The equation of state of the Hubbard model with correlated hopping on the honeycomb lattice

Spin-½ electrons move on an infinite two-dimensional lattice with sites A and B in each cell. Each cell's bonds, with the far end's cell offset in brackets, are A–B, B–A(1,0), B–A(0,1). Each site has three bonds.

  H = Σ_bonds [−t T_ij + κ(X_ij + X_ji)] + Σ_sites U d_i,

with T_ij = Σ_σ (c†_iσ c_jσ + h.c.), n_i = n_i↑ + n_i↓, d_i = n_i↑ n_i↓ and X_ij = Σ_σ (c†_iσ c_jσ + h.c.) n_i,−σ. Here t = 1, κ = 0.4 and U = 16. Let e(n) be the ground-state energy per site at n electrons per site. What do bounds on it prove about the chemical potential, the charge gap at n = 1 and phase separation?

Bounds are rounded outwards (lower ones down, upper ones up), and the lines' intercepts down; a tiny safety margin can shift even round values. Percentages come from the printed numbers.

Lower bounds come from Anderson's argument. In a symmetry-averaged state equivalent terms have equal means, so one cell of H − μ Σ n_i has the same mean as any cluster operator h with the same total coefficient for each type of term. That mean is at least the lowest level of h over all particle numbers. All sites are equivalent. The coefficients are optimized on the sites A00 B00 A01 A10, and then on A01 B01 A02 A10 B10 A11 B11 A20, there with T_ij and S_i·S_j allowed on further pairs (S_i the spin at i), in 25 s a point. Sites are named by position, so B10 is site B of cell (1,0). Upper bounds are from mean-field states or strips in matrix-product states of bond dimension up to 64. The gap between the two is given relative to the energy that the upper bound gains over uncorrelated sites, filled at random so as to minimize just the on-site terms.

At n = 1, with sites numbered from 1 as listed, the coefficients on four sites, at μ = 2.89, round to
  h = −3(T_12 + T_23 + T_24)/3 + 2.9(X_12 + X_32 + X_42)/3 − 0.5(X_21 + X_23 + X_24)/3 + 2.98(d_1 + d_3 + d_4)/3 + 29.02 d_2 − 3.13(n_1 + n_3 + n_4)/3 − 2.65 n_2.
With 0, 1, 2, … electrons the lowest levels are about 0.00, −3.76, −5.24, −5.986, −5.986, −5.985, −5.987, −5.93, 20.44. The proved minimum gives e ≥ [−5.9875 + 2.89 × 2]/2 ≥ −0.104. A separate certificate, not shown, has less rounded coefficients, and its own minimum over all particle numbers gives −0.103.

The table's other lower bounds, including all those on 8 sites, come from separate certificates that are not shown. Unless stated otherwise, what follows uses the better lower bound in each row. Each certificate holds at every density, as a line of slope μ below e(n).
n | lower bound, 4 sites | lower bound, 8 sites | upper bound | uncorrelated sites | gap | the better bound's line
1/4 | −0.751 | −0.662 | −0.546 | 0 | 21% | −0.169 − 1.973n
1/2 | −1.054 | −0.896 | −0.787 | 0 | 14% | −0.8 − 0.192n
3/4 | −0.814 | −0.714 | −0.567 | 0 | 26% | −1.931 + 1.622n
1 | −0.103 | −0.088 | −0.074 | 0 | 19% | −10.789 + 10.701n
5/4 | 3.771 | 3.800 | 3.854 | 4.000 | 37% | −15.934 + 15.787n
3/2 | 7.736 | 7.794 | 7.843 | 8.000 | 31% | −16.422 + 16.144n
7/4 | 11.849 | 11.857 | 11.886 | 12.000 | 25% | −16.992 + 16.485n
Exactly, e(0) = 0 and e(2) = 16.

Since e is convex, its slopes on either side of n lie between those of any chords to a lower and a higher density. The best chords give:
  n = 1/4: μ ≥ (−0.662 − 0)/0.25 ≥ −2.65 and μ ≤ (−0.787 + 0.662)/0.25 ≤ −0.50
  n = 1/2: μ ≥ (−0.896 + 0.546)/0.25 ≥ −1.40 and μ ≤ (−0.567 + 0.896)/0.25 ≤ 1.32
  n = 3/4: μ ≥ (−0.714 + 0.787)/0.25 ≥ 0.29 and μ ≤ (−0.074 + 0.714)/0.25 ≤ 2.56
  n = 1: μ ≥ (−0.088 + 0.567)/0.25 ≥ 1.91 and μ ≤ (3.854 + 0.088)/0.25 ≤ 15.77
  n = 5/4: μ ≥ (3.800 + 0.074)/0.25 ≥ 15.49 and μ ≤ (7.843 − 3.800)/0.25 ≤ 16.18
  n = 3/2: μ ≥ (7.794 − 3.854)/0.25 ≥ 15.76 and μ ≤ (11.886 − 7.794)/0.25 ≤ 16.37
  n = 7/4: μ ≥ (11.857 − 7.843)/0.25 ≥ 16.05 and μ ≤ (16 − 11.857)/0.25 ≤ 16.58
The charge gap at n = 1, the jump of the slope, is at most 15.77 − 1.91 = 13.86. Chords cannot show that it is positive.

If two densities coexist, e is linear between them. That rules out these pairs, and any that enclose them:
  0 and 1/2: mixed with weights 1/2 and 1/2, they have energy at least −0.448, but e(1/4) ≤ −0.546;
  1/4 and 3/4: mixed with weights 1/2 and 1/2, they have energy at least −0.688, but e(1/2) ≤ −0.787;
  1/2 and 1: mixed with weights 1/2 and 1/2, they have energy at least −0.492, but e(3/4) ≤ −0.567;
  3/4 and 5/4: mixed with weights 1/2 and 1/2, they have energy at least 1.543, but e(1) ≤ −0.074;
  1 and 7/4: mixed with weights 2/3 and 1/3, they have energy at least 3.893, but e(5/4) ≤ 3.854;
  3/2 and 2: mixed with weights 1/2 and 1/2, they have energy at least 11.897, but e(7/4) ≤ 11.886.

At a given μ the density minimizes e − μn. A line a + sn and a trial value Φ of e − μn then require a + (s − μ)n ≤ Φ.
  At μ = 1.5 the state with n = 3/4 reaches −1.692, so n ≥ (−1.692 + 0.800)/(−0.192 − 1.5) ≥ 0.52 and n ≤ (−1.692 + 10.789)/(10.701 − 1.5) ≤ 0.99.
  At μ = 5.5 the state with n = 1 reaches −5.574, so n ≥ (−5.574 + 1.931)/(1.622 − 5.5) ≥ 0.93 and n ≤ (−5.574 + 10.789)/(10.701 − 5.5) ≤ 1.01.
  At μ = 9 the state with n = 1 reaches −9.074, so n ≥ (−9.074 + 1.931)/(1.622 − 9) ≥ 0.96 and n ≤ (−9.074 + 10.789)/(10.701 − 9) ≤ 1.01.
  At μ = 13 the state with n = 1 reaches −13.074, so n ≥ (−13.074 + 10.789)/(10.701 − 13) ≥ 0.99 and n ≤ (−13.074 + 15.934)/(15.787 − 13) ≤ 1.03.